Extinction rate of a population with infection, one-way infection and gap filling

Each site of an infinite chain is empty (0) or holds a particle (1). Strings of adjacent sites change as follows:
1 → 0 at rate 1
10 → 11 and 01 → 11 at rate 0.25 each
10 → 11 at rate 0.75
101 → 111 at rate 1
Bound the gap α above the empty state: the supremum of the rates at which the mean particle number decays exponentially from every finite start.

Bounds are rounded outwards (lower ones down, upper ones up). The percentage width comes from the printed bounds.

Let [w] count the occurrences of a pattern w, with * for any site, and let a prime denote the expected rate of change. Empty sites can be eliminated, as in [10] = [1] − [11]. Then
[1]′ = 0.25[1] − 1.25[11] + [1*1] − [111]
[11]′ = 1.25[1] − 3.25[11] + 3.25[1*1] − 3.25[111]
[1*1]′ = 1.25[11] − 2[1*1] − 1.25[111] + 1.25[1**1] + 0.75[1*11] − 2[1111]
[111]′ = 1.25[11] + 2.25[1*1] − 6.5[111] + 2[1*11] + 1.25[11*1] − 3.25[1111]

Lower bounds. These equations need not close. It is enough to find a combination F, at least a multiple of the particle number, with F′ ≤ −γF in every finite configuration; then α ≥ γ.
- F = [1] has F′ = 0.25[1] − 1.25[11] + [1*1] − [111]. On the configurations 1, 11, 101, 111, 1001, 1011, 1101, 1111, −F′/F is −0.25, 0.38, −0.75, 0.58, −0.25, −0.17, −0.17, 0.69. In general −F′ + 1.25F = 2.25[11] + [001] ≥ 0, which does not show decay.
- F = 12[1] − 5[11] = 7[1] + 5[01] has F′ = −3.25[1] + 1.25[11] − 4.25[1*1] + 4.25[111]. On the configurations 1, 11, 101, 111, 1001, 1011, 1101, 1111, −F′/F is 0.27, 0.28, 0.45, 0.28, 0.27, 0.41, 0.41, 0.28. In general −F′ − 0.27F = 0.01[1] + 0.1[11] + 4.25[101] ≥ 0, so α ≥ 0.27.
- F = 50[1] − 22[11] − 6[1*1] + 5[111] = 27[1] + 17[01] + 6[001] + [011] has F′ = −15[1] + 7.75[11] + 1.75[1*1] − 3.5[111] − 7.5[1**1] + 5.5[1*11] + 6.25[11*1] − 4.25[1111]. On the configurations 1, 11, 101, 111, 1001, 1011, 1101, 1111, −F′/F is 0.30, 0.29, 0.30, 0.30, 0.38, 0.31, 0.30, 0.30. In general −F′ − 0.28F = 0.205[1] + 0.725[101] + 1.235[111] + 0.795[0010] + 7.5[1001] + 1.205[1011] + 1.25[1101] ≥ 0, so α ≥ 0.28.

Upper bounds. Ending the process once its particles span more than 3 sites only speeds the decay. The shapes 1, 11, 101, 111 then have the generator G = [[−2.25,1.25,0,0], [2,−3.25,0,1.25], [2,0,−5.5,2.25], [0,2,1,−4.25]]. The vector f = (13, 16, 11, 12) has −Gf = (9.25, 11, 7.5, 8) ≤ 0.712f, so α ≤ 0.712. Widths 2, 4, 6, 9, 12 with f optimized give 1.10, 0.520, 0.379, 0.321, 0.3075 (the last in 4 s).

An F with F′ ≥ −γF likewise gives α ≤ γ. Linear programs over the patterns up to each length, verified in integers, give:
length | α ≥ | α ≤ | seconds
1 | fails (≈ −1.3) | 1.00 | 0.2
2 | 0.275 | 0.414 | 0.2
3 | 0.295 | 0.364 | 0.2
4 | 0.3006 | 0.339 | 0.2
5 | 0.3023 | 0.324 | 0.3
6 | 0.3028 | 0.316 | 0.6
8 | 0.3031 | 0.3078 | 9

So 0.3031 ≤ α ≤ 0.3075, a width of 1.4% of the upper bound. Of the lengths tried, 2 is the first to prove exponential extinction.